Raising a lower bound with cutting planes, one fixed square at a time: 4 electrons in 4 orbitals of the molecule N=CS with its H4–N–C–S dihedral at 80°

The molecule CH₃NS (SMILES N=CS), turned about its N–C bond so that the dihedral H4–N–C–S is 80° (from 0°). Bond lengths in Å: N–C 1.24; N–H4 1.02. We keep 4 electrons in 4 atom-centred combinations of RHF/def2-SVP orbitals, and freeze the other 28. They are 1 = sp(N→H4), 2 = s(H4), 3 = sp(N), 4 = p(C).

Let a_p and b_p remove an up and a down electron from orbital p, and E_pq = a_p†a_q + b_p†b_q. Then H = Σ h_pq E_pq + ½ Σ (pq|rs) (E_pq E_rs − δ_qr E_ps) is defined by these rounded integrals, with h_pq = h_qp and (pq|rs) = (qp|rs) = (rs|pq). Any others are set to zero. That can drop small repulsion integrals, apart from their mean field, which we add to h. With that and the rounding, this H is only a model of the active space. Energies are in millihartree.
h11 = −2226, h22 = −1553, h33 = −2085, h44 = −1294, h12 = −402, h13 = −118, h14 = 111, h23 = −111, h24 = −4, h34 = −131
(11|11) = 905, (11|22) = 511, (11|33) = 677, (11|44) = 363, (22|22) = 774, (22|33) = 397, (22|44) = 260, (33|33) = 739, (33|44) = 336, (44|44) = 611
(12|12) = 17, (13|13) = 57, (14|14) = 6, (23|23) = 7, (34|34) = 7
(11|12) = −9, (11|13) = 35, (11|14) = 22, (22|12) = 33, (22|13) = 34, (22|14) = 10, (22|23) = −24, (22|34) = 8, (33|12) = −20, (33|13) = 33, (33|14) = 5, (33|23) = 5, (33|24) = 2, (33|34) = −9, (44|13) = −16, (44|14) = 4, (44|23) = 8, (44|24) = 2, (44|34) = 4
(12|13) = 4, (12|34) = 2, (13|14) = 4, (13|23) = −4, (13|34) = −3

E₀ is the lowest energy of this finite-basis H for N↑ = 2 up and N↓ = 2 down electrons. Write u_p = a_p†a_p and d_p = b_p†b_p for the occupations. ⟨H⟩ is linear in the moments, the expectation values of normal-ordered products, which make up the reduced density matrices (RDMs). As H is real, we can take the state to be real, so that a product and its adjoint have the same moment. We also average every state over exchanging up and down, so that ⟨d1⟩ = ⟨u1⟩ and so on. Minimizing ⟨H⟩ over all values of the moments that meet a chosen set of necessary conditions is a semidefinite program, and gives a lower bound (the variational 2-RDM method, or bootstrap).

The N-representability conditions that we impose are:
- Sum rules: ⟨(N↑ − 2)X⟩ = ⟨(N↓ − 2)X⟩ = 0, where X is 1, a_p†a_q or b_p†b_q.
- The square O†O has ⟨O†O⟩ ≥ 0 for every real combination O of the operators in a chosen basis, so that their moment matrix ⟨A†B⟩ is positive semidefinite. It has a block for each way of changing N↑ and N↓, up to exchanging them: a†a (with b†b and 1), a†b, aa, ba, a†a†, a†b†, a and a†. Complete blocks give the P (pair), Q (hole pair) and G (particle–hole) conditions.

For a cubic operator O, the three-body terms cancel in the anticommutator {O†, O} = O†O + OO†, which we take as its square. So ⟨{O†, O}⟩ ≥ 0 is one more condition on the same moments (Erdahl). Cubic operators in the basis get blocks of their own, with entries ⟨{A†, B}⟩. The blocks are a†aa (with b†ba) and b†aa, which if complete give the T2 condition, and aaa and baa, which give T1.

This H is small enough to diagonalize, so we do that first. To make a trial state, we take the main kets of the exact lowest state, and optimize and round their amplitudes. This trial state, which we don't normalize, gives an upper bound. In its kets, pq creates the singlet pair a_p†b_q† + a_q†b_p†, and pp creates a_p†b_p†.
ψ = 500|11 33⟩ + 456|12 33⟩ + 424|11 34⟩ + 418|12 34⟩ + 282|22 33⟩ − 266|14 33⟩ + 230|22 34⟩ − 223|24 33⟩ + 151|11 44⟩ + 148|11 23⟩ + 129|12 44⟩ + 125|13 44⟩ + 109|23 44⟩ − 100|13 22⟩ + 83|11 24⟩ + 76|22 44⟩ + 75|13 24⟩ + 70|33 44⟩ − 61|14 22⟩ + 18|11 22⟩
Its energy is U ≈ −5644.320, and its correlation energy, counted from the determinant of its most occupied natural orbitals, is 41. The orbitals hold 1.16, 0.74, 1.40 and 0.69 electrons, each rounded separately. By the gap we mean U minus the lower bound, and by a gain or loss a rise or fall of the lower bound. We also use E₀ to judge our progress and decide when to stop.

We start with every linear and quadratic operator in the basis. The bound is then −5645.365.

Instead of enlarging the basis, we now add cutting planes: single conditions ⟨{O†, O}⟩ ≥ 0, in which O has up to 6 terms with fixed coefficients. The most violated cut on a few operators is the lowest eigenvector of their moment matrix at the minimizer. We also try 1 − θ times that matrix plus θ times the trial state's, which favours an O that nearly annihilates ψ. The eigenvectors are scaled and rounded to integers.

If the square averages to −v at the minimizer and to s in ψ, then moving the minimizer a fraction v/(v + s) of the way to ψ satisfies the cut. So its gain has the ceiling gap × v/(v + s). At each step we search the cubic operators for small sets that give a violated cut, and shortlist up to ten by cheap estimates that use ψ. We make their cuts for θ = 0, 0.5, 0.8 and 0.95, and discard any that the minimizer satisfies. We try the rest by solving again, and keep the best. Those that we show or work through are picked afterwards: the winner, and a random sample that favours cuts from the same set. Choices are made before rounding, and ties or very near ties are broken arbitrarily. Gains, losses and computed bounds follow from the rounded gaps, so a very small gain or loss shows as zero. Moments, matrix entries, weights and other diagnostics are each rounded from unrounded values, so they can disagree in the last digits, or show as zero when small. Numbers are computed in floating point unless they are called proved. Proved bounds are rounded outwards, and the windows between them come from the printed numbers, as do percentages. By the minimizer we mean the optimal moments, taken near their analytic centre if they aren't unique.

The dual solution is a certificate: it writes ⟨H⟩ as the bound plus nonnegative terms, such as weighted squares. A term's slack is its value in ψ, so the slacks add up to the gap and show where the bound, or ψ, falls short. In a tight certificate, an operator's square can therefore have a large weight only if the operator nearly annihilates ψ. A certificate's split into squares isn't unique, so squares that we quote in different places can come from different splits.

Step 1. The gap is 1.045. We try 23 cuts, and show 7.
The minimizer has ⟨a2†b3†b4a4⟩ = −0.0250 (−0.0233 in ψ; coefficient 0 in ⟨H⟩) and ⟨a1†b2†b3a3⟩ = 0.0056 (0.0041 in ψ; coefficient −16 in ⟨H⟩, counting every term with this moment). For A = b2a2a1, B = b4a4a3, C = b2a3a2, D = b3a3a2 and F = b4a4a2,
⟨{A†, A}⟩ = 1 − ⟨u1⟩ − 2⟨u2⟩ + ⟨u1u2⟩ + ⟨u1d2⟩ + ⟨u2d2⟩ = 0.04701
⟨{A†, B}⟩ = 0, ⟨{B†, B}⟩ = 1 − ⟨u3⟩ − 2⟨u4⟩ + ⟨u3u4⟩ + ⟨u3d4⟩ + ⟨u4d4⟩ = 0.0286
⟨{A†, C}⟩ = ⟨a1†a3⟩ − ⟨u2a1†a3⟩ − ⟨d2a1†a3⟩ = 0.08224, ⟨{B†, C}⟩ = −⟨a2†b2†b4a4⟩ = 0.0035, ⟨{C†, C}⟩ = 1 − 2⟨u2⟩ − ⟨u3⟩ + ⟨u2u3⟩ + ⟨u2d2⟩ + ⟨u2d3⟩ = 0.1603
⟨{A†, D}⟩ = −⟨a1†b2†b3a3⟩ = −0.0056, ⟨{B†, D}⟩ = −⟨a2†b3†b4a4⟩ = 0.0250, ⟨{C†, D}⟩ = −⟨a2†a3⟩ + ⟨d2a2†a3⟩ + ⟨d3a2†a3⟩ = 0.0204, ⟨{D†, D}⟩ = 1 − ⟨u2⟩ − 2⟨u3⟩ + ⟨u2u3⟩ + ⟨u2d3⟩ + ⟨u3d3⟩ = 0.1683
⟨{A†, F}⟩ = −⟨a1†b2†b4a4⟩ = −0.0081, ⟨{B†, F}⟩ = −⟨a2†a3⟩ + ⟨u4a2†a3⟩ + ⟨d4a2†a3⟩ = −0.0402, ⟨{C†, F}⟩ = ⟨a2†b3†b4a4⟩ = −0.0250, ⟨{D†, F}⟩ = ⟨a3†b3†b4a4⟩ = 0.0941, ⟨{F†, F}⟩ = 1 − ⟨u2⟩ − 2⟨u4⟩ + ⟨u2u4⟩ + ⟨u2d4⟩ + ⟨u4d4⟩ = 0.226
In ψ, these entries are 0.04671; 0, 0.02866; 0.08180, 0.00113, 0.15993; −0.00412, 0.02328, 0.02021, 0.1701; −0.00976, −0.04001, −0.02328, 0.09516, 0.228.
θ | O | ⟨{O†, O}⟩ | in ψ | ceiling | gain
0 | 14A − 9B − 8C + 5D − 4F | −0.32 | 0.079 | 0.84 | 0.136
0.5 | 15A − 9C − 9B + 5D − 4F | −0.35 | 0.059 | 0.89 | 0.144
0.8 | 27A − 16C − 16B + 9D − 7F | −1.1 | 0.18 | 0.90 | 0.147
0.95 | 36A − 21C − 21B + 11D − 9F | −1.8 | 0.27 | 0.91 | 0.141
0.8 | 24 b4†a2a1 − 11 b4†a3a2 − 8 b3†a2a1 + 3 b2†a4a3 − 2 b2†a3a1 + 2 b4†a4a1 | −0.61 | 0.045 | 0.97 | 0.206
0.95 | 40 b4†a2a1 − 15 b4†a3a2 − 11 b3†a2a1 + 4 b2†a4a3 − 3 b2†a3a1 | −1.3 | 0.08 | 0.98 | 0.189
0 | 14 b2†a4a3 − 9 b4†a2a1 − 8 b2†a4a1 + 5 b3†a4a1 + 4 b4†a3a1 | −0.32 | 0.079 | 0.84 | 0.136
We keep the square of 24 b4†a2a1 − 11 b4†a3a2 − 8 b3†a2a1 + 3 b2†a4a3 − 2 b2†a3a1 + 2 b4†a4a1. To see why b4†a2a1 and b4†a3a2 go together, note that b4†a2a1|11 23⟩ = b4†a3a2|12 33⟩. These kets have amplitudes 148 and 456 in ψ, so they cancel in b4†a2a1 − 0.32 b4†a3a2. Its square averages to 0.0052 in ψ, against 0.029 for b4†a2a1 alone.

Step 2. The gap is 0.839. We try 19 cuts, and show 7.
Terms with most slack, taking at most one from each block: the square of u2 + d2 + 0.77 u1 − 1.85 + … with weight 162 has 0.22; the square of a1†b1 + 0.74 a2†b2 + 0.53 a3†b1 + 0.49 a1†b3 + … with weight 137 has 0.09.
The minimizer has ⟨a1†b2†b4a4⟩ = 0.0077 (0.0098 in ψ; coefficient 0 in ⟨H⟩) and ⟨d2a1†a3⟩ = 0.0228 (0.0234 in ψ; coefficient 136 in ⟨H⟩). For A = b2†a4a3, B = b2†a4a1, C = b3†a4a1, D = b4†a3a2, F = b4†a3a1 and G = b3†a3a2,
⟨{A†, A}⟩ = ⟨u2⟩ − ⟨u2d3⟩ − ⟨u2d4⟩ + ⟨u3u4⟩ = 0.04693
⟨{A†, B}⟩ = ⟨u4a1†a3⟩ − ⟨d2a1†a3⟩ = 0.08224, ⟨{B†, B}⟩ = ⟨u2⟩ + ⟨u1u4⟩ − ⟨u1d2⟩ − ⟨u2d4⟩ = 0.16057
⟨{A†, C}⟩ = −⟨a1†b2†b3a3⟩ = −0.00414, ⟨{B†, C}⟩ = ⟨a2†a3⟩ − ⟨d1a2†a3⟩ − ⟨d4a2†a3⟩ = 0.020135, ⟨{C†, C}⟩ = ⟨u3⟩ + ⟨u1u4⟩ − ⟨u1d3⟩ − ⟨u3d4⟩ = 0.16811
⟨{A†, D}⟩ = ⟨a2†b2†b4a4⟩ = −0.00275, ⟨{B†, D}⟩ = 0, ⟨{C†, D}⟩ = 0, ⟨{D†, D}⟩ = ⟨u4⟩ + ⟨u2u3⟩ − ⟨u2d4⟩ − ⟨u3d4⟩ = 0.15642
⟨{A†, F}⟩ = ⟨a1†b2†b4a4⟩ = 0.007735, ⟨{B†, F}⟩ = −⟨a2†b3†b4a4⟩ = 0.02454, ⟨{C†, F}⟩ = −⟨a3†b3†b4a4⟩ = −0.09461, ⟨{D†, F}⟩ = ⟨u3a1†a2⟩ − ⟨d4a1†a2⟩ = 0.1455, ⟨{F†, F}⟩ = ⟨u4⟩ + ⟨u1u3⟩ − ⟨u1d4⟩ − ⟨u3d4⟩ = 0.2256
⟨{A†, G}⟩ = ⟨a2†b2†b4a3⟩ = −0.01180, ⟨{B†, G}⟩ = 0, ⟨{C†, G}⟩ = ⟨a1†a4†a3a2⟩ = 0.18164, ⟨{D†, G}⟩ = ⟨a3†a4⟩ − ⟨d2a3†a4⟩ − ⟨d3a3†a4⟩ = −0.0505, ⟨{F†, G}⟩ = −⟨a1†b3†b4a2⟩ = −0.15776, ⟨{G†, G}⟩ = ⟨u3⟩ + ⟨u2u3⟩ − ⟨u2d3⟩ − ⟨u3d3⟩ = 0.2205
In ψ, these entries are 0.04671; 0.08180, 0.15993; −0.00412, 0.02021, 0.1701; −0.00113, 0, 0, 0.1563; 0.00976, 0.02328, −0.09516, 0.1457, 0.2280; −0.01217, 0, 0.1808, −0.0501, −0.1584, 0.2189.
θ | O | ⟨{O†, O}⟩ | in ψ | ceiling | gain
0 | 22A − 14B + 13C − 8D + 7F − 6G | −0.55 | 0.36 | 0.51 | 0.053
0.5 | 21A − 13B + 11C − 7D + 6F − 5G | −0.45 | 0.23 | 0.56 | 0.057
0.95 | 23A − 14B + 11C − 7D + 6F − 5G | −0.47 | 0.24 | 0.56 | 0.052
0.5 | 18 b2†a4a3 − 9 b2†a2a1 + 9 b4†a3a1 − 8 b4†a3a2 − 7 b2†a4a1 + 7 b3†a4a1 | −0.50 | 0.29 | 0.53 | 0.074
0 | 23 b2†a4a3 − 11 b2†a4a1 + 9 b3†a4a1 + 8 b4†a3a1 + 6 b3†a3a1 | −0.41 | 0.20 | 0.56 | 0.059
0 | 18 b2a2a1 − 12 b2a4a3 − 10 b4a4a2 − 9 b4a4a1 + 8 b3a3a2 − 6 b2a3a2 | −0.59 | 0.38 | 0.51 | 0.073
0 | 23 b2a2a1 − 11 b2a3a2 + 9 b3a3a2 − 8 b4a4a2 − 6 b3a4a2 | −0.41 | 0.20 | 0.56 | 0.059
We keep the square of 18 b2†a4a3 − 9 b2†a2a1 + 9 b4†a3a1 − 8 b4†a3a2 − 7 b2†a4a1 + 7 b3†a4a1. Note that b2†a4a3|14 33⟩ = −b2†a4a1|11 34⟩. These kets have amplitudes −266 and 424 in ψ, so they cancel in b2†a4a3 − 0.63 b2†a4a1. Its square averages to 0.0071 in ψ, against 0.047 for b2†a4a3 alone.

Step 3. The gap is 0.765. We try 20 cuts, and show 8.
Slack in each block or other part of the certificate, leaving out any that rounds to zero: a†a 0.50, a†b 0.11, ba 0.02, a†b† 0.04, cuts 0.10.
The minimizer has ⟨a2†b2†b4a4⟩ = −0.0025 (−0.0011 in ψ; coefficient 0 in ⟨H⟩) and ⟨a1†b4†b2a3⟩ = −0.0001 (−0.0016 in ψ; coefficient 0 in ⟨H⟩). For A = b2†a4a3, B = b2†a2a1, C = b3†a3a2, D = b3†a4a2, F = b4†a3a2 and G = b1†a4a1,
⟨{A†, A}⟩ = ⟨u2⟩ − ⟨u2d3⟩ − ⟨u2d4⟩ + ⟨u3u4⟩ = 0.04700
⟨{A†, B}⟩ = ⟨a1†a2†a4a3⟩ = 0.03833, ⟨{B†, B}⟩ = ⟨u2⟩ + ⟨u1u2⟩ − ⟨u1d2⟩ − ⟨u2d2⟩ = 0.0448
⟨{A†, C}⟩ = ⟨a2†b2†b4a3⟩ = −0.01308, ⟨{B†, C}⟩ = ⟨a1†b3†b2a3⟩ = 0.00672, ⟨{C†, C}⟩ = ⟨u3⟩ + ⟨u2u3⟩ − ⟨u2d3⟩ − ⟨u3d3⟩ = 0.2201
⟨{A†, D}⟩ = −⟨a2†b2†b3a3⟩ = −0.01934, ⟨{B†, D}⟩ = ⟨a1†b3†b2a4⟩ = −0.03761, ⟨{C†, D}⟩ = ⟨u2a3†a4⟩ − ⟨d3a3†a4⟩ = −0.14845, ⟨{D†, D}⟩ = ⟨u3⟩ + ⟨u2u4⟩ − ⟨u2d3⟩ − ⟨u3d4⟩ = 0.2440
⟨{A†, F}⟩ = ⟨a2†b2†b4a4⟩ = −0.00246, ⟨{B†, F}⟩ = ⟨a1†b4†b2a3⟩ = −0.00010, ⟨{C†, F}⟩ = ⟨a3†a4⟩ − ⟨d2a3†a4⟩ − ⟨d3a3†a4⟩ = −0.05048, ⟨{D†, F}⟩ = −⟨a3†b3†b4a4⟩ = −0.0947, ⟨{F†, F}⟩ = ⟨u4⟩ + ⟨u2u3⟩ − ⟨u2d4⟩ − ⟨u3d4⟩ = 0.1567
⟨{A†, G}⟩ = −⟨a1†b2†b1a3⟩ = −0.0183, ⟨{B†, G}⟩ = −⟨a1†b2†b4a2⟩ = 0.0334, ⟨{C†, G}⟩ = 0, ⟨{D†, G}⟩ = −⟨a1†b2†b1a3⟩ = −0.0183, ⟨{F†, G}⟩ = 0, ⟨{G†, G}⟩ = ⟨u1⟩ + ⟨u1u4⟩ − ⟨u1d1⟩ − ⟨u1d4⟩ = 0.2163
In ψ, these entries are 0.04671; 0.03783, 0.04508; −0.01217, 0.00593, 0.2189; −0.02074, −0.03602, −0.14805, 0.24606; −0.00113, −0.00164, −0.05011, −0.09516, 0.15634; −0.01811, 0.03442, 0, −0.0181, 0, 0.2153.
θ | O | ⟨{O†, O}⟩ | in ψ | ceiling | gain
0 | 23A − 16B + 12C + 11D + 11F + 5G | −0.85 | 0.19 | 0.63 | 0.039
0.5 | 30A − 21B + 15C + 14D + 14F + 7G | −1.5 | 0.21 | 0.67 | 0.043
0.8 | 34A − 24B + 17C + 16D + 15F + 8G | −1.9 | 0.18 | 0.70 | 0.043
0.95 | 39A − 27B + 19C + 18D + 17F + 9G | −2.4 | 0.21 | 0.70 | 0.043
0 | 15 b3†a4a3 − 10 b4†a4a3 − 9 b3†a4a1 + 8 b4†a4a1 − 2 b1†a4a2 | −0.22 | 0.035 | 0.66 | 0.034
0.8 | 34 b2a2a1 − 24 b2a4a3 + 17 b3a4a1 − 16 b3a3a1 + 15 b4a4a1 + 8 b1a3a2 | −1.9 | 0.18 | 0.70 | 0.043
0 | 15 b3a2a1 − 10 b4a2a1 − 9 b3a3a2 + 8 b4a3a2 + 2 b1a3a1 | −0.22 | 0.035 | 0.66 | 0.034
0 | 14 b2a4a3 − 11 b2a4a1 − 9 b4a2a1 − 9 b2a4a2 + 8 b4a4a3 + 6 b1a4a1 | −0.34 | 0.17 | 0.51 | 0.030
We keep the square of 39 b2†a4a3 − 27 b2†a2a1 + 19 b3†a3a2 + 18 b3†a4a2 + 17 b4†a3a2 + 9 b1†a4a1.

Step 4. The gap is 0.722. We try 17 cuts, and show 6.
The minimizer has ⟨u3d3⟩ = 0.4364 (0.4396 in ψ) and ⟨a1†b2†b3a3⟩ = 0.0056 (0.0041 in ψ; coefficient −16 in ⟨H⟩). For A = b3a4a3, B = b2a4a2, C = b1a4a1, D = b2a4a1, F = b3a3a1 and G = b2a3a2,
⟨{A†, A}⟩ = 1 − 2⟨u3⟩ − ⟨u4⟩ + ⟨u3u4⟩ + ⟨u3d3⟩ + ⟨u3d4⟩ = 0.05932
⟨{A†, B}⟩ = ⟨a2†b2†b3a3⟩ = 0.01870, ⟨{B†, B}⟩ = 1 − 2⟨u2⟩ − ⟨u4⟩ + ⟨u2u4⟩ + ⟨u2d2⟩ + ⟨u2d4⟩ = 0.24810
⟨{A†, C}⟩ = ⟨a1†b1†b3a3⟩ = −0.00987, ⟨{B†, C}⟩ = ⟨a1†b1†b2a2⟩ = 0.15349, ⟨{C†, C}⟩ = 1 − 2⟨u1⟩ − ⟨u4⟩ + ⟨u1u4⟩ + ⟨u1d1⟩ + ⟨u1d4⟩ = 0.17255
⟨{A†, D}⟩ = ⟨a1†b2†b3a3⟩ = 0.00560, ⟨{B†, D}⟩ = −⟨a1†a2⟩ + ⟨u4a1†a2⟩ + ⟨d2a1†a2⟩ = −0.14971, ⟨{C†, D}⟩ = −⟨a1†a2⟩ + ⟨d1a1†a2⟩ + ⟨d4a1†a2⟩ = −0.01871, ⟨{D†, D}⟩ = 1 − ⟨u1⟩ − ⟨u2⟩ − ⟨u4⟩ + ⟨u1u4⟩ + ⟨u1d2⟩ + ⟨u2d4⟩ = 0.22766
⟨{A†, F}⟩ = ⟨a1†a4⟩ − ⟨u3a1†a4⟩ − ⟨d3a1†a4⟩ = 0.10436, ⟨{B†, F}⟩ = 0, ⟨{C†, F}⟩ = ⟨a1†b4†b3a3⟩ = 0.00630, ⟨{D†, F}⟩ = ⟨a2†b4†b3a3⟩ = 0.05246, ⟨{F†, F}⟩ = 1 − ⟨u1⟩ − 2⟨u3⟩ + ⟨u1u3⟩ + ⟨u1d3⟩ + ⟨u3d3⟩ = 0.2445
⟨{A†, G}⟩ = −⟨a2†b2†b4a3⟩ = 0.01342, ⟨{B†, G}⟩ = −⟨a3†a4⟩ + ⟨u2a3†a4⟩ + ⟨d2a3†a4⟩ = −0.09793, ⟨{C†, G}⟩ = 0, ⟨{D†, G}⟩ = ⟨a1†a4†a3a2⟩ = 0.18094, ⟨{F†, G}⟩ = ⟨a1†b3†b2a2⟩ = 0.06538, ⟨{G†, G}⟩ = 1 − 2⟨u2⟩ − ⟨u3⟩ + ⟨u2u3⟩ + ⟨u2d2⟩ + ⟨u2d3⟩ = 0.1602
In ψ, these entries are 0.0604563; 0.020743, 0.249654; −0.0094783, 0.1541202, 0.1736795; 0.004123, −0.1503404, −0.01888, 0.22906; 0.1050484, 0, 0.006157, 0.053475, 0.246062; 0.0121707, −0.097938, 0, 0.180815, 0.064991, 0.159934.
θ | O | ⟨{O†, O}⟩ | in ψ | ceiling | gain
0 | 17A − 11B + 10C − 10D − 7F + 6G | −0.20 | 0.058 | 0.56 | 0.009
0.5 | 32A − 21B + 19C − 18D − 13F + 10G | −0.71 | 0.13 | 0.61 | 0.009
0.8 | 40A − 27B + 24C − 22D − 16F + 12G | −1.0 | 0.16 | 0.62 | 0.008
0.5 | 29 b3†a4a3 − 18 b3†a2a1 − 7 b1†a4a1 + 6 b1†a3a2 + 6 b4†a3a2 − 3 b1†a3a1 | −0.58 | 0.28 | 0.49 | 0.050
0 | 28 b2†a4a3 − 14 b2†a4a1 + 11 b3†a4a1 − 8 b3†a3a2 − 5 b4†a2a1 − 3 b2†a3a1 | −0.31 | 0.34 | 0.34 | 0.019
0.8 | 38 b3a2a1 − 24 b3a4a3 + 8 b4a4a1 − 8 b1a3a2 + 7 b1a4a1 + 4 b1a4a2 | −1.0 | 0.42 | 0.51 | 0.050
We keep the square of 29 b3†a4a3 − 18 b3†a2a1 − 7 b1†a4a1 + 6 b1†a3a2 + 6 b4†a3a2 − 3 b1†a3a1. Note that (b3†a4a3)†|11 23⟩ = −(b3†a2a1)†|14 33⟩. These kets have amplitudes 148 and −266 in ψ, so they cancel in the adjoint of b3†a4a3 − 0.56 b3†a2a1. Its square averages to 0.0079 in ψ, against 0.031 for b3†a4a3 alone.

Step 5. The gap is 0.672. We try 19 cuts, and show 6.
The minimizer has ⟨u3d3⟩ = 0.436 (0.440 in ψ). For A = b3a4a3, B = b2a4a2, C = b1a4a1, D = b2a4a1, F = b3a3a1 and G = b2a3a2,
⟨{A†, A}⟩ = 1 − 2⟨u3⟩ − ⟨u4⟩ + ⟨u3u4⟩ + ⟨u3d3⟩ + ⟨u3d4⟩ = 0.05926
⟨{A†, B}⟩ = ⟨a2†b2†b3a3⟩ = 0.01999, ⟨{B†, B}⟩ = 1 − 2⟨u2⟩ − ⟨u4⟩ + ⟨u2u4⟩ + ⟨u2d2⟩ + ⟨u2d4⟩ = 0.24778
⟨{A†, C}⟩ = ⟨a1†b1†b3a3⟩ = −0.00925, ⟨{B†, C}⟩ = ⟨a1†b1†b2a2⟩ = 0.15339, ⟨{C†, C}⟩ = 1 − 2⟨u1⟩ − ⟨u4⟩ + ⟨u1u4⟩ + ⟨u1d1⟩ + ⟨u1d4⟩ = 0.17278
⟨{A†, D}⟩ = ⟨a1†b2†b3a3⟩ = 0.00433, ⟨{B†, D}⟩ = −⟨a1†a2⟩ + ⟨u4a1†a2⟩ + ⟨d2a1†a2⟩ = −0.14959, ⟨{C†, D}⟩ = −⟨a1†a2⟩ + ⟨d1a1†a2⟩ + ⟨d4a1†a2⟩ = −0.01863, ⟨{D†, D}⟩ = 1 − ⟨u1⟩ − ⟨u2⟩ − ⟨u4⟩ + ⟨u1u4⟩ + ⟨u1d2⟩ + ⟨u2d4⟩ = 0.22748
⟨{A†, F}⟩ = ⟨a1†a4⟩ − ⟨u3a1†a4⟩ − ⟨d3a1†a4⟩ = 0.10406, ⟨{B†, F}⟩ = 0, ⟨{C†, F}⟩ = ⟨a1†b4†b3a3⟩ = 0.00627, ⟨{D†, F}⟩ = ⟨a2†b4†b3a3⟩ = 0.05261, ⟨{F†, F}⟩ = 1 − ⟨u1⟩ − 2⟨u3⟩ + ⟨u1u3⟩ + ⟨u1d3⟩ + ⟨u3d3⟩ = 0.2440
⟨{A†, G}⟩ = −⟨a2†b2†b4a3⟩ = 0.01219, ⟨{B†, G}⟩ = −⟨a3†a4⟩ + ⟨u2a3†a4⟩ + ⟨d2a3†a4⟩ = −0.09830, ⟨{C†, G}⟩ = 0, ⟨{D†, G}⟩ = ⟨a1†a4†a3a2⟩ = 0.18114, ⟨{F†, G}⟩ = ⟨a1†b3†b2a2⟩ = 0.06520, ⟨{G†, G}⟩ = 1 − 2⟨u2⟩ − ⟨u3⟩ + ⟨u2u3⟩ + ⟨u2d2⟩ + ⟨u2d3⟩ = 0.1604
In ψ, these entries are 0.0604563; 0.020743, 0.249654; −0.0094783, 0.1541202, 0.1736795; 0.004123, −0.1503404, −0.01888, 0.22906; 0.1050484, 0, 0.006157, 0.053475, 0.246062; 0.0121707, −0.097938, 0, 0.180815, 0.064991, 0.159934.
θ | O | ⟨{O†, O}⟩ | in ψ | ceiling | gain
0 | 29A − 19B + 17C − 17D − 12F + 10G | −0.57 | 0.14 | 0.54 | 0.010
0.5 | 40A − 27B + 24C − 23D − 16F + 13G | −1.1 | 0.17 | 0.58 | 0.010
0.8 | 40A − 27B + 24C − 22D − 16F + 12G | −1.0 | 0.16 | 0.58 | 0.009
0.8 | 25 b4†a4a3 − 14 b3†a4a1 − 13 b4†a3a1 + 11 b1†a4a3 − 6 b1†a4a2 − 6 b4†a4a2 | −0.59 | 0.14 | 0.54 | 0.026
0 | 23 b4†a3a2 − 16 b4†a4a1 + 13 b3†a2a1 + 9 b3†a4a2 + 7 b3†a4a1 + 3 b2†a3a1 | −0.37 | 0.29 | 0.38 | 0.016
0.8 | 29 b4a4a1 − 20 b4a3a2 + 16 b3a4a3 − 12 b3a3a1 + 10 b3a3a2 − 4 b2a4a2 | −0.57 | 0.46 | 0.37 | 0.015
We keep the square of 25 b4†a4a3 − 14 b3†a4a1 − 13 b4†a3a1 + 11 b1†a4a3 − 6 b1†a4a2 − 6 b4†a4a2. Note that b4†a4a3|14 33⟩ = −b4†a3a1|11 33⟩. These kets have amplitudes −266 and 500 in ψ, so they cancel in b4†a4a3 − 0.53 b4†a3a1. Its square averages to 0.023 in ψ, against 0.063 for b4†a4a3 alone.

Step 6. The gap is 0.646. We try 20 cuts, and show 8.
The minimizer has ⟨u2d2⟩ = 0.0966 (0.0971 in ψ). For A = b2a2a1, B = b4a4a3, C = b2a3a2, D = b4a3a2, F = b2a3a1 and G = b2a4a2,
⟨{A†, A}⟩ = 1 − ⟨u1⟩ − 2⟨u2⟩ + ⟨u1u2⟩ + ⟨u1d2⟩ + ⟨u2d2⟩ = 0.04677
⟨{A†, B}⟩ = 0, ⟨{B†, B}⟩ = 1 − ⟨u3⟩ − 2⟨u4⟩ + ⟨u3u4⟩ + ⟨u3d4⟩ + ⟨u4d4⟩ = 0.02912
⟨{A†, C}⟩ = ⟨a1†a3⟩ − ⟨u2a1†a3⟩ − ⟨d2a1†a3⟩ = 0.08216, ⟨{B†, C}⟩ = −⟨a2†b2†b4a4⟩ = 0.00139, ⟨{C†, C}⟩ = 1 − 2⟨u2⟩ − ⟨u3⟩ + ⟨u2u3⟩ + ⟨u2d2⟩ + ⟨u2d3⟩ = 0.16034
⟨{A†, D}⟩ = −⟨a1†b2†b4a3⟩ = −0.00169, ⟨{B†, D}⟩ = ⟨a2†a4⟩ − ⟨u3a2†a4⟩ − ⟨d4a2†a4⟩ = 0.08162, ⟨{C†, D}⟩ = −⟨a2†a4⟩ + ⟨d2a2†a4⟩ + ⟨d3a2†a4⟩ = 0.00179, ⟨{D†, D}⟩ = 1 − ⟨u2⟩ − ⟨u3⟩ − ⟨u4⟩ + ⟨u2u3⟩ + ⟨u2d4⟩ + ⟨u3d4⟩ = 0.2316
⟨{A†, F}⟩ = −⟨a2†a3⟩ + ⟨u1a2†a3⟩ + ⟨d2a2†a3⟩ = −0.02732, ⟨{B†, F}⟩ = −⟨a1†b2†b4a4⟩ = −0.00934, ⟨{C†, F}⟩ = −⟨a1†a2⟩ + ⟨u3a1†a2⟩ + ⟨d2a1†a2⟩ = 0.0122, ⟨{D†, F}⟩ = ⟨a1†b2†b4a2⟩ = −0.0338, ⟨{F†, F}⟩ = 1 − ⟨u1⟩ − ⟨u2⟩ − ⟨u3⟩ + ⟨u1u3⟩ + ⟨u1d2⟩ + ⟨u2d3⟩ = 0.272
⟨{A†, G}⟩ = ⟨a1†a4⟩ − ⟨u2a1†a4⟩ − ⟨d2a1†a4⟩ = −0.07803, ⟨{B†, G}⟩ = ⟨a2†b2†b4a3⟩ = −0.0120, ⟨{C†, G}⟩ = −⟨a3†a4⟩ + ⟨u2a3†a4⟩ + ⟨d2a3†a4⟩ = −0.0982, ⟨{D†, G}⟩ = ⟨a2†b4†b3a4⟩ = −0.0383, ⟨{F†, G}⟩ = ⟨a1†a3†a4a2⟩ = 0.1943, ⟨{G†, G}⟩ = 1 − 2⟨u2⟩ − ⟨u4⟩ + ⟨u2u4⟩ + ⟨u2d2⟩ + ⟨u2d4⟩ = 0.248
In ψ, these entries are 0.04671; 0, 0.02866; 0.08180, 0.00113, 0.15993; −0.00110, 0.08076, 0.00078, 0.23265; −0.02713, −0.00976, 0.01295, −0.0344, 0.270; −0.07800, −0.01217, −0.0979, −0.0383, 0.1944, 0.250.
θ | O | ⟨{O†, O}⟩ | in ψ | ceiling | gain
0 | 13A − 10B − 6C + 4D + F + G | −0.10 | 0.054 | 0.42 | 0.034
0.5 | 26A − 18B − 12C + 7D + 2F + 2G | −0.34 | 0.18 | 0.42 | 0.036
0.8 | 26A − 15B − 12C + 6D + 2F + 2G | −0.29 | 0.15 | 0.43 | 0.038
0.95 | 39A − 20B − 18C + 8D + 3F + 3G | −0.57 | 0.32 | 0.41 | 0.035
0.5 | 30 b3†a2a1 − 18 b3†a3a2 − 14 b4†a3a2 + 6 b4†a4a1 − 2 b2†a3a2 + b1†a4a1 | −0.56 | 0.028 | 0.62 | 0.065
0 | 28 b3†a2a1 − 15 b3†a3a2 − 6 b4†a3a2 − 2 b2†a3a2 | −0.26 | 0.14 | 0.42 | 0.032
0.8 | 40 b3a4a3 − 24 b3a4a1 − 19 b4a4a1 + 8 b4a3a2 − 3 b2a4a1 + b1a3a2 | −1.0 | 0.08 | 0.60 | 0.059
0.8 | 40 b3a4a3 − 22 b3a4a1 − 9 b4a4a1 − 3 b2a4a1 | −0.52 | 0.29 | 0.41 | 0.028
We keep the square of 30 b3†a2a1 − 18 b3†a3a2 − 14 b4†a3a2 + 6 b4†a4a1 − 2 b2†a3a2 + b1†a4a1. Note that b4†a3a2|12 33⟩ = b4†a4a1|11 34⟩. These kets have amplitudes 456 and 424 in ψ, so they cancel in b4†a3a2 − 1.1 b4†a4a1. Its square averages to 0.040 in ψ, against 0.16 for b4†a3a2 alone.

Step 7. The gap is 0.581. We try 23 cuts, and show 8.
Terms with most slack: the square of u4 + d4 + 0.7 u2 − 1.23 + … with weight 148 has 0.12; the square of b3†a4a3 − 0.62 b3†a2a1 − 0.24 b1†a4a1 + 0.21 b1†a3a2 + … with weight 216 has 0.07.
The minimizer has ⟨u3d3⟩ = 0.435 (0.440 in ψ). For A = b4a4a1, B = b3a3a1, C = b4a3a1, D = b2a3a2, F = b3a4a2 and G = b1a3a2,
⟨{A†, A}⟩ = 1 − ⟨u1⟩ − 2⟨u4⟩ + ⟨u1u4⟩ + ⟨u1d4⟩ + ⟨u4d4⟩ = 0.15629
⟨{A†, B}⟩ = ⟨a3†b3†b4a4⟩ = 0.09530, ⟨{B†, B}⟩ = 1 − ⟨u1⟩ − 2⟨u3⟩ + ⟨u1u3⟩ + ⟨u1d3⟩ + ⟨u3d3⟩ = 0.24350
⟨{A†, C}⟩ = −⟨a3†a4⟩ + ⟨u1a3†a4⟩ + ⟨d4a3†a4⟩ = −0.04859, ⟨{B†, C}⟩ = −⟨a3†a4⟩ + ⟨d1a3†a4⟩ + ⟨d3a3†a4⟩ = 0.14705, ⟨{C†, C}⟩ = 1 − ⟨u1⟩ − ⟨u3⟩ − ⟨u4⟩ + ⟨u1u3⟩ + ⟨u1d4⟩ + ⟨u3d4⟩ = 0.29333
⟨{A†, D}⟩ = 0, ⟨{B†, D}⟩ = ⟨a1†b3†b2a2⟩ = 0.06512, ⟨{C†, D}⟩ = ⟨a1†b4†b2a2⟩ = −0.02268, ⟨{D†, D}⟩ = 1 − 2⟨u2⟩ − ⟨u3⟩ + ⟨u2u3⟩ + ⟨u2d2⟩ + ⟨u2d3⟩ = 0.16043
⟨{A†, F}⟩ = ⟨a1†b4†b3a2⟩ = 0.18036, ⟨{B†, F}⟩ = ⟨a1†a3†a4a2⟩ = 0.19433, ⟨{C†, F}⟩ = 0, ⟨{D†, F}⟩ = ⟨a2†b3†b4a3⟩ = 0.08268, ⟨{F†, F}⟩ = 1 − ⟨u2⟩ − ⟨u3⟩ − ⟨u4⟩ + ⟨u2u4⟩ + ⟨u2d3⟩ + ⟨u3d4⟩ = 0.2761
⟨{A†, G}⟩ = 0, ⟨{B†, G}⟩ = ⟨a1†b2†b1a3⟩ = 0.01768, ⟨{C†, G}⟩ = ⟨a1†b2†b1a4⟩ = −0.09971, ⟨{D†, G}⟩ = −⟨a1†a2⟩ + ⟨d2a1†a2⟩ + ⟨d3a1†a2⟩ = 0.01817, ⟨{F†, G}⟩ = ⟨a1†b3†b4a3⟩ = 0.0071, ⟨{G†, G}⟩ = 1 − ⟨u1⟩ − ⟨u2⟩ − ⟨u3⟩ + ⟨u1d2⟩ + ⟨u1d3⟩ + ⟨u2u3⟩ = 0.2149
In ψ, these entries are 0.15634; 0.09516, 0.24606; −0.04895, 0.14689, 0.29120; 0, 0.06499, −0.02313, 0.15993; 0.17917, 0.19441, 0, 0.08066, 0.2732; 0, 0.01811, −0.09899, 0.01888, 0.0074, 0.2153.
θ | O | ⟨{O†, O}⟩ | in ψ | ceiling | gain
0 | 22A − 14B + 14C + 11D − 8F + 7G | −0.36 | 0.27 | 0.33 | 0.018
0.5 | 40A − 27B + 26C + 20D − 14F + 13G | −1.2 | 1.1 | 0.30 | 0.016
0.8 | 40A − 27B + 26C + 20D + 13G − 13F | −1.2 | 0.94 | 0.33 | 0.017
0.95 | 40A − 27B + 27C + 20D + 13G − 13F | −1.0 | 1.0 | 0.291 | 0.010
0 | 22 b4†a3a2 + 14 b3†a4a2 − 14 b4†a4a2 + 11 b2†a4a1 + 8 b3†a3a1 + 7 b1†a4a1 | −0.36 | 0.27 | 0.33 | 0.018
0.5 | 34 b4†a2a1 − 15 b2†a4a3 + 14 b2†a4a1 + 8 b3†a2a1 + 8 b3†a3a1 + 8 b3†a4a2 | −0.84 | 0.14 | 0.50 | 0.054
0.8 | 34 b4†a2a1 − 14 b2†a4a3 + 13 b2†a4a1 + 10 b3†a3a1 + 3 b3†a4a2 | −0.43 | 0.31 | 0.34 | 0.014
0 | 21 b4a4a3 − 9 b2a2a1 + 9 b2a3a2 − 5 b3a3a1 − 5 b3a4a2 + 5 b3a4a3 | −0.31 | 0.080 | 0.46 | 0.051
We keep the square of 34 b4†a2a1 − 15 b2†a4a3 + 14 b2†a4a1 + 8 b3†a2a1 + 8 b3†a3a1 + 8 b3†a4a2.

Step 8. The gap is 0.527. We try 14 cuts, and show 6.
The minimizer has ⟨u2u3⟩ = 0.2283 (0.2296 in ψ) and ⟨u1d4⟩ = 0.2220 (0.2202 in ψ). For A = b1†a3a2, B = b1†a4a3, C = b2†a3a1, D = b4†a3a2, F = b1†a3a1 and G = b3†a2a1,
⟨{A†, A}⟩ = ⟨u1⟩ − ⟨u1d2⟩ − ⟨u1d3⟩ + ⟨u2u3⟩ = 0.17326
⟨{A†, B}⟩ = ⟨d1a2†a4⟩ − ⟨u3a2†a4⟩ = 0.08052, ⟨{B†, B}⟩ = ⟨u1⟩ − ⟨u1d3⟩ − ⟨u1d4⟩ + ⟨u3u4⟩ = 0.04244
⟨{A†, C}⟩ = −⟨a1†b1†b2a2⟩ = −0.15353, ⟨{B†, C}⟩ = ⟨a1†b1†b4a2⟩ = −0.08738, ⟨{C†, C}⟩ = ⟨u2⟩ + ⟨u1u3⟩ − ⟨u1d2⟩ − ⟨u2d3⟩ = 0.2480
⟨{A†, D}⟩ = ⟨a1†a4⟩ − ⟨d2a1†a4⟩ − ⟨d3a1†a4⟩ = 0.02626, ⟨{B†, D}⟩ = ⟨a1†b2†b4a4⟩ = 0.00951, ⟨{C†, D}⟩ = −⟨a1†b4†b2a2⟩ = 0.02355, ⟨{D†, D}⟩ = ⟨u4⟩ + ⟨u2u3⟩ − ⟨u2d4⟩ − ⟨u3d4⟩ = 0.1561
⟨{A†, F}⟩ = −⟨d1a1†a2⟩ + ⟨u3a1†a2⟩ = 0.03569, ⟨{B†, F}⟩ = ⟨d1a1†a4⟩ − ⟨u3a1†a4⟩ = 0.04101, ⟨{C†, F}⟩ = ⟨a1†a2⟩ − ⟨d1a1†a2⟩ − ⟨d3a1†a2⟩ = −0.13263, ⟨{D†, F}⟩ = −⟨a1†b2†b1a4⟩ = 0.0996, ⟨{F†, F}⟩ = ⟨u1⟩ + ⟨u1u3⟩ − ⟨u1d1⟩ − ⟨u1d3⟩ = 0.2897
⟨{A†, G}⟩ = ⟨a1†b1†b3a3⟩ = −0.00885, ⟨{B†, G}⟩ = 0, ⟨{C†, G}⟩ = −⟨a2†b2†b3a3⟩ = −0.02146, ⟨{D†, G}⟩ = ⟨a1†b4†b3a3⟩ = 0.0064, ⟨{F†, G}⟩ = −⟨a1†b2†b3a3⟩ = −0.0035, ⟨{G†, G}⟩ = ⟨u3⟩ + ⟨u1u2⟩ − ⟨u1d3⟩ − ⟨u2d3⟩ = 0.0604
In ψ, these entries are 0.17368; 0.07998, 0.0424; −0.15412, −0.08784, 0.24965; 0.02704, 0.00976, 0.02313, 0.15634; 0.03649, 0.04089, −0.13273, 0.0990, 0.2876; −0.00948, 0, −0.02074, 0.00616, −0.00412, 0.06046.
θ | O | ⟨{O†, O}⟩ | in ψ | ceiling | gain
0 | 14A − 11B + 10C − 8D + 7F + 7G | −0.34 | 0.024 | 0.49 | 0.042
0.5 | 29A − 22B + 21C − 17D + 15F + 14G | −1.5 | 0.03 | 0.52 | 0.047
0.8 | 34A − 25B + 25C − 20D + 18F + 17G | −2.1 | 0.01 | 0.52 | 0.046
0.95 | 34 b1a4a1 − 25 b1a2a1 − 25 b2a4a2 − 20 b4a4a1 − 18 b1a4a2 + 17 b3a4a3 | −2.1 | 0.01 | 0.52 | 0.046
0.5 | 33 b2a3a2 − 24 b2a4a3 − 19 b1a3a1 + 16 b1a3a2 − 9 b3a3a1 + 7 b4a3a1 | −1.5 | 0.01 | 0.52 | 0.033
0.5 | 16 b1a4a1 − 15 b2a4a2 + 13 b3a4a3 − 9 b2a4a1 − 5 b4a3a2 − 3 b2a3a1 | −0.24 | 0.31 | 0.230 | 0.008
We keep the square of 29 b1†a3a2 − 22 b1†a4a3 + 21 b2†a3a1 − 17 b4†a3a2 + 15 b1†a3a1 + 14 b3†a2a1.

Step 9. The gap is 0.480. We try 12 cuts, and show 5.
The minimizer has ⟨u4⟩ = 0.3497 (0.3475 in ψ) and ⟨u3d3⟩ = 0.4364 (0.4396 in ψ). For A = b3a3a2, B = b4a4a2, C = b1a4a3, D = b3a4a2, F = b2a3a1 and G = b2a4a2,
⟨{A†, A}⟩ = 1 − ⟨u2⟩ − 2⟨u3⟩ + ⟨u2u3⟩ + ⟨u2d3⟩ + ⟨u3d3⟩ = 0.16907
⟨{A†, B}⟩ = ⟨a3†b3†b4a4⟩ = 0.095052, ⟨{B†, B}⟩ = 1 − ⟨u2⟩ − 2⟨u4⟩ + ⟨u2u4⟩ + ⟨u2d4⟩ + ⟨u4d4⟩ = 0.22581
⟨{A†, C}⟩ = −⟨a1†b4†b2a3⟩ = 0.001011, ⟨{B†, C}⟩ = ⟨a1†b3†b2a4⟩ = −0.03693, ⟨{C†, C}⟩ = 1 − ⟨u1⟩ − ⟨u3⟩ − ⟨u4⟩ + ⟨u1d3⟩ + ⟨u1d4⟩ + ⟨u3u4⟩ = 0.05003
⟨{A†, D}⟩ = −⟨a3†a4⟩ + ⟨u2a3†a4⟩ + ⟨d3a3†a4⟩ = 0.06631, ⟨{B†, D}⟩ = −⟨a3†a4⟩ + ⟨d2a3†a4⟩ + ⟨d4a3†a4⟩ = −0.14684, ⟨{C†, D}⟩ = ⟨a1†b3†b2a3⟩ = 0.00668, ⟨{D†, D}⟩ = 1 − ⟨u2⟩ − ⟨u3⟩ − ⟨u4⟩ + ⟨u2u4⟩ + ⟨u2d3⟩ + ⟨u3d4⟩ = 0.27562
⟨{A†, F}⟩ = ⟨a1†b2†b3a2⟩ = 0.09324, ⟨{B†, F}⟩ = 0, ⟨{C†, F}⟩ = −⟨a1†b2†b1a4⟩ = 0.09949, ⟨{D†, F}⟩ = 0, ⟨{F†, F}⟩ = 1 − ⟨u1⟩ − ⟨u2⟩ − ⟨u3⟩ + ⟨u1u3⟩ + ⟨u1d2⟩ + ⟨u2d3⟩ = 0.27118
⟨{A†, G}⟩ = ⟨a2†b4†b3a3⟩ = 0.05290, ⟨{B†, G}⟩ = −⟨a2†a4⟩ + ⟨d2a2†a4⟩ + ⟨d4a2†a4⟩ = 0.01808, ⟨{C†, G}⟩ = ⟨a1†b3†b2a2⟩ = 0.06467, ⟨{D†, G}⟩ = −⟨a2†a3⟩ + ⟨d2a2†a3⟩ + ⟨d4a2†a3⟩ = −0.06750, ⟨{F†, G}⟩ = ⟨a1†a3†a4a2⟩ = 0.1942, ⟨{G†, G}⟩ = 1 − 2⟨u2⟩ − ⟨u4⟩ + ⟨u2u4⟩ + ⟨u2d2⟩ + ⟨u2d4⟩ = 0.2481
In ψ, these entries are 0.17009; 0.095164, 0.228016; 0.001641, −0.03602, 0.04938; 0.066322, −0.146887, 0.00593, 0.27315; 0.09289, 0, 0.098994, 0, 0.26956; 0.05348, 0.01834, 0.06499, −0.06715, 0.1944, 0.2497.
θ | O | ⟨{O†, O}⟩ | in ψ | ceiling | gain
0 | 40A − 30B + 28C − 27D − 20F − 5G | −0.30 | 2.0 | 0.063 | 0.000
0.5 | 23A − 17B + 17C − 16D − 12F − 3G | −0.13 | 0.62 | 0.083 | 0.000
0 | 33 b4†a4a3 − 17 b1†a4a3 − 17 b4†a4a1 + 16 b1†a2a1 + 7 b3†a3a2 + 5 b1†a4a2 | −0.35 | 0.62 | 0.173 | 0.006
0.5 | 23 b3†a4a1 + 17 b1†a2a1 + 17 b4†a3a1 + 16 b3†a3a1 + 12 b2†a4a2 + 3 b2†a3a1 | −0.13 | 0.62 | 0.083 | 0.000
0.95 | 26 b4a2a1 − 13 b4a3a2 − 11 b1a2a1 + 9 b1a4a3 + 5 b3a4a1 − 3 b1a3a1 | −0.16 | 0.32 | 0.160 | 0.004
We keep the square of 33 b4†a4a3 − 17 b1†a4a3 − 17 b4†a4a1 + 16 b1†a2a1 + 7 b3†a3a2 + 5 b1†a4a2.

Step 10. The gap is 0.474. We try 4 cuts, and show 3.
Slack by part: a†a 0.193, a†b 0.064, aa 0.003, ba 0.017, a†a† 0.003, a†b† 0.012, cuts 0.182.
The minimizer has ⟨u3d4⟩ = 0.3023 (0.3007 in ψ) and ⟨u2u3⟩ = 0.2282 (0.2296 in ψ). For A = b4†a3a2, B = b3†a3a2, C = b3†a4a2, D = b3†a3a1, F = b1†a4a2 and G = b2†a3a1,
⟨{A†, A}⟩ = ⟨u4⟩ + ⟨u2u3⟩ − ⟨u2d4⟩ − ⟨u3d4⟩ = 0.155584
⟨{A†, B}⟩ = ⟨a3†a4⟩ − ⟨d2a3†a4⟩ − ⟨d3a3†a4⟩ = −0.049476, ⟨{B†, B}⟩ = ⟨u3⟩ + ⟨u2u3⟩ − ⟨u2d3⟩ − ⟨u3d3⟩ = 0.21899
⟨{A†, C}⟩ = −⟨a3†b3†b4a4⟩ = −0.095004, ⟨{B†, C}⟩ = ⟨u2a3†a4⟩ − ⟨d3a3†a4⟩ = −0.147832, ⟨{C†, C}⟩ = ⟨u3⟩ + ⟨u2u4⟩ − ⟨u2d3⟩ − ⟨u3d4⟩ = 0.24380
⟨{A†, D}⟩ = −⟨a1†b4†b3a2⟩ = −0.179812, ⟨{B†, D}⟩ = ⟨u3a1†a2⟩ − ⟨d3a1†a2⟩ = −0.006414, ⟨{C†, D}⟩ = ⟨a1†a3†a4a2⟩ = 0.194036, ⟨{D†, D}⟩ = ⟨u3⟩ + ⟨u1u3⟩ − ⟨u1d3⟩ − ⟨u3d3⟩ = 0.27526
⟨{A†, F}⟩ = −⟨a1†b3†b4a4⟩ = 0.062053, ⟨{B†, F}⟩ = −⟨a1†b3†b4a3⟩ = −0.00826, ⟨{C†, F}⟩ = ⟨a1†a3⟩ − ⟨d2a1†a3⟩ − ⟨d4a1†a3⟩ = 0.020325, ⟨{D†, F}⟩ = 0, ⟨{F†, F}⟩ = ⟨u1⟩ − ⟨u1d2⟩ − ⟨u1d4⟩ + ⟨u2u4⟩ = 0.23017
⟨{A†, G}⟩ = −⟨a1†b4†b2a2⟩ = 0.02356, ⟨{B†, G}⟩ = −⟨a1†b3†b2a2⟩ = −0.06475, ⟨{C†, G}⟩ = 0, ⟨{D†, G}⟩ = ⟨a2†a3⟩ − ⟨d1a2†a3⟩ − ⟨d3a2†a3⟩ = −0.06741, ⟨{F†, G}⟩ = 0, ⟨{G†, G}⟩ = ⟨u2⟩ + ⟨u1u3⟩ − ⟨u1d2⟩ − ⟨u2d3⟩ = 0.2482
In ψ, these entries are 0.156343; −0.050113, 0.218907; −0.095164, −0.14805, 0.24606; −0.179174, −0.00593, 0.19441, 0.27315; 0.06160, −0.00737, 0.020075, 0, 0.2316; 0.02313, −0.06499, 0, −0.06715, 0, 0.2497.
θ | O | ⟨{O†, O}⟩ | in ψ | ceiling | gain
0 | 30A + 19B + 16C + 10D − 9F + 5G | −0.37 | 0.35 | 0.244 | 0.007
0.8 | 31A + 20B + 17C + 10D − 9F + 5G | −0.40 | 0.35 | 0.253 | 0.007
0 | 30 b4a4a1 + 19 b3a4a1 − 16 b3a3a1 − 10 b3a4a2 + 9 b1a3a1 − 5 b2a4a2 | −0.37 | 0.35 | 0.244 | 0.007
We keep the square of 31 b4†a3a2 + 20 b3†a3a2 + 17 b3†a4a2 + 10 b3†a3a1 − 9 b1†a4a2 + 5 b2†a3a1.

Step 11. The gap is 0.467. We try 12 cuts, and show 6.
The minimizer has ⟨u3d4⟩ = 0.3024 (0.3007 in ψ) and ⟨u2u3⟩ = 0.2281 (0.2296 in ψ). For A = b4†a3a2, B = b1†a2a1, C = b4†a4a1, D = b4†a4a2, F = b3†a4a2 and G = b2†a3a1,
⟨{A†, A}⟩ = ⟨u4⟩ + ⟨u2u3⟩ − ⟨u2d4⟩ − ⟨u3d4⟩ = 0.15558
⟨{A†, B}⟩ = ⟨a1†b3†b1a4⟩ = −0.00148, ⟨{B†, B}⟩ = ⟨u1⟩ + ⟨u1u2⟩ − ⟨u1d1⟩ − ⟨u1d2⟩ = 0.05025
⟨{A†, C}⟩ = ⟨a1†a4†a3a2⟩ = 0.18091, ⟨{B†, C}⟩ = −⟨a1†b4†b2a4⟩ = −0.01733, ⟨{C†, C}⟩ = ⟨u4⟩ + ⟨u1u4⟩ − ⟨u1d4⟩ − ⟨u4d4⟩ = 0.2327
⟨{A†, D}⟩ = ⟨u2a3†a4⟩ − ⟨d4a3†a4⟩ = 0.04806, ⟨{B†, D}⟩ = ⟨a1†b4†b1a4⟩ = 0.06236, ⟨{C†, D}⟩ = ⟨u4a1†a2⟩ − ⟨d4a1†a2⟩ = −0.01786, ⟨{D†, D}⟩ = ⟨u4⟩ + ⟨u2u4⟩ − ⟨u2d4⟩ − ⟨u4d4⟩ = 0.2932
⟨{A†, F}⟩ = −⟨a3†b3†b4a4⟩ = −0.09498, ⟨{B†, F}⟩ = ⟨a1†b3†b1a4⟩ = −0.00148, ⟨{C†, F}⟩ = −⟨a1†b3†b4a2⟩ = −0.15733, ⟨{D†, F}⟩ = ⟨a3†a4⟩ − ⟨d2a3†a4⟩ − ⟨d4a3†a4⟩ = 0.14651, ⟨{F†, F}⟩ = ⟨u3⟩ + ⟨u2u4⟩ − ⟨u2d3⟩ − ⟨u3d4⟩ = 0.2436
⟨{A†, G}⟩ = −⟨a1†b4†b2a2⟩ = 0.02354, ⟨{B†, G}⟩ = −⟨a1†b3†b2a2⟩ = −0.0648, ⟨{C†, G}⟩ = −⟨a2†b4†b3a4⟩ = 0.0384, ⟨{D†, G}⟩ = 0, ⟨{F†, G}⟩ = 0, ⟨{G†, G}⟩ = ⟨u2⟩ + ⟨u1u3⟩ − ⟨u1d2⟩ − ⟨u2d3⟩ = 0.248
In ψ, these entries are 0.15634; −0.00116, 0.04938; 0.18081, −0.01761, 0.23265; 0.04895, 0.06084, −0.01761, 0.2912; −0.09516, −0.00116, −0.15839, 0.14689, 0.2461; 0.0231, −0.0650, 0.0383, 0, 0, 0.2497.
θ | O | ⟨{O†, O}⟩ | in ψ | ceiling | gain
0 | 22A + 17B − 12C − 12D + 8F + 4G | −0.52 | 0.17 | 0.35 | 0.020
0.8 | 33A + 25B − 18C − 18D + 12F + 6G | −1.2 | 0.36 | 0.36 | 0.020
0.5 | 37 b1†a3a2 + 31 b2†a3a1 − 30 b2†a3a2 − 13 b1†a3a1 + 13 b3†a3a2 + 8 b2†a4a2 | −0.75 | 1.0 | 0.200 | 0.003
0.95 | 30 b2a3a2 − 23 b1a3a1 − 14 b4a4a1 + 11 b1a3a2 − 8 b1a4a2 − 2 b3a3a2 | −0.14 | 0.45 | 0.111 | 0.001
0.8 | 20 b1a4a1 − 17 b2a4a2 − 16 b2a4a1 + 7 b3a4a1 + 7 b1a4a2 − 4 b2a3a1 | −0.20 | 0.29 | 0.191 | 0.003
0.5 | 22 b4a4a1 + 17 b1a4a3 + 12 b4a3a1 − 12 b4a3a2 − 8 b3a3a1 − 4 b2a4a2 | −0.52 | 0.17 | 0.35 | 0.020
We keep the square of 33 b4†a3a2 + 25 b1†a2a1 − 18 b4†a4a1 − 18 b4†a4a2 + 12 b3†a4a2 + 6 b2†a3a1.

With 11 cuts, the bound is −5644.767 and the gap is 0.447. We stop here, because our limited search finds no candidate that gains much, though a wider one might. These are the cuts' weights in the final certificate, and what each is now worth:
step | gain when added | weight now | loss if removed now
1 | 0.206 | 0.38 | 0.066
2 | 0.074 | 0 | 0.000
3 | 0.043 | 0.054 | 0.058
4 | 0.050 | 0.22 | 0.102
5 | 0.026 | 0.26 | 0.157
6 | 0.065 | 0.24 | 0.068
7 | 0.054 | 0.16 | 0.097
8 | 0.047 | 0.054 | 0.050
9 | 0.006 | 0.034 | 0.005
10 | 0.007 | 0.052 | 0.015
11 | 0.020 | 0.030 | 0.020
Putting the cuts' terms into the basis instead (23 more operators), so that the solver can choose the coefficients, leaves a gap of 0.069.

For comparison, we can always take the most violated cut that we find, with θ = 0. That gives these cuts and gaps: 15 b4†a2a1 − 12 b4†a3a2 − 8 b3†a2a1 + 6 b4†a4a1 + 3 b2†a4a3 − 2 b2†a3a1 → 0.911; 17 b2†a4a3 − 10 b2†a2a1 + 9 b4†a3a1 − 8 b4†a3a2 + 7 b3†a4a1 − 6 b2†a4a1 → 0.819; 24 b4†a2a1 − 10 b4†a4a3 + 6 b2†a4a1 + 5 b3†a4a2 − 4 b2†a3a2 − b2†a4a2 → 0.765; 23 b4†a4a3 − 18 b3†a4a1 − 12 b4†a3a1 − 8 b2†a4a2 − 7 b4†a4a2 + 4 b2†a4a1 → 0.721; 22 b2†a4a3 − 14 b2†a2a1 + 12 b3†a3a2 + 12 b3†a4a2 + 11 b4†a3a2 + 5 b1†a4a1 → 0.672; 18 b1†a2a1 − 15 b1†a3a2 + 13 b4†a2a1 − 7 b2†a3a1 − 4 b3†a4a1 − 2 b1†a3a1 → 0.639; 18 b2†a4a3 + 16 b3†a4a1 + 11 b3†a3a1 + 9 b4†a3a1 + 8 b1†a4a2 + 5 b4†a4a2 → 0.599; 25 b1†a4a3 + 16 b4†a2a1 − 15 b1†a2a1 − 9 b3†a4a1 + 8 b2†a4a1 − 8 b4†a3a1 → 0.574; 33 b4†a4a3 − 22 b4†a3a2 + 9 b4†a4a2 − 8 b4†a3a1 − 7 b3†a4a2 + 4 b1†a4a2 → 0.566; 36 b3†a4a3 − 25 b1†a4a1 − 14 b2†a4a2 + 11 b4†a3a1 + 10 b4†a4a2 − 5 b4†a4a1 → 0.558. After as many cuts, the search above had 0.467.

Completing every cubic block would leave a gap of 0.001.

The sum-of-squares certificate for the conditions that we chose, rounded to rational numbers and verified in exact arithmetic, proves E₀ ≥ −5644.767.

With the trial state, we have proved −5644.767 ≤ E₀ ≤ −5644.319, a window of 0.448, or 1.1% of ψ's correlation energy. Our earlier diagonalization gave E₀ ≈ −5644.321, so the lower bound is off by 0.446 and the upper by 0.002.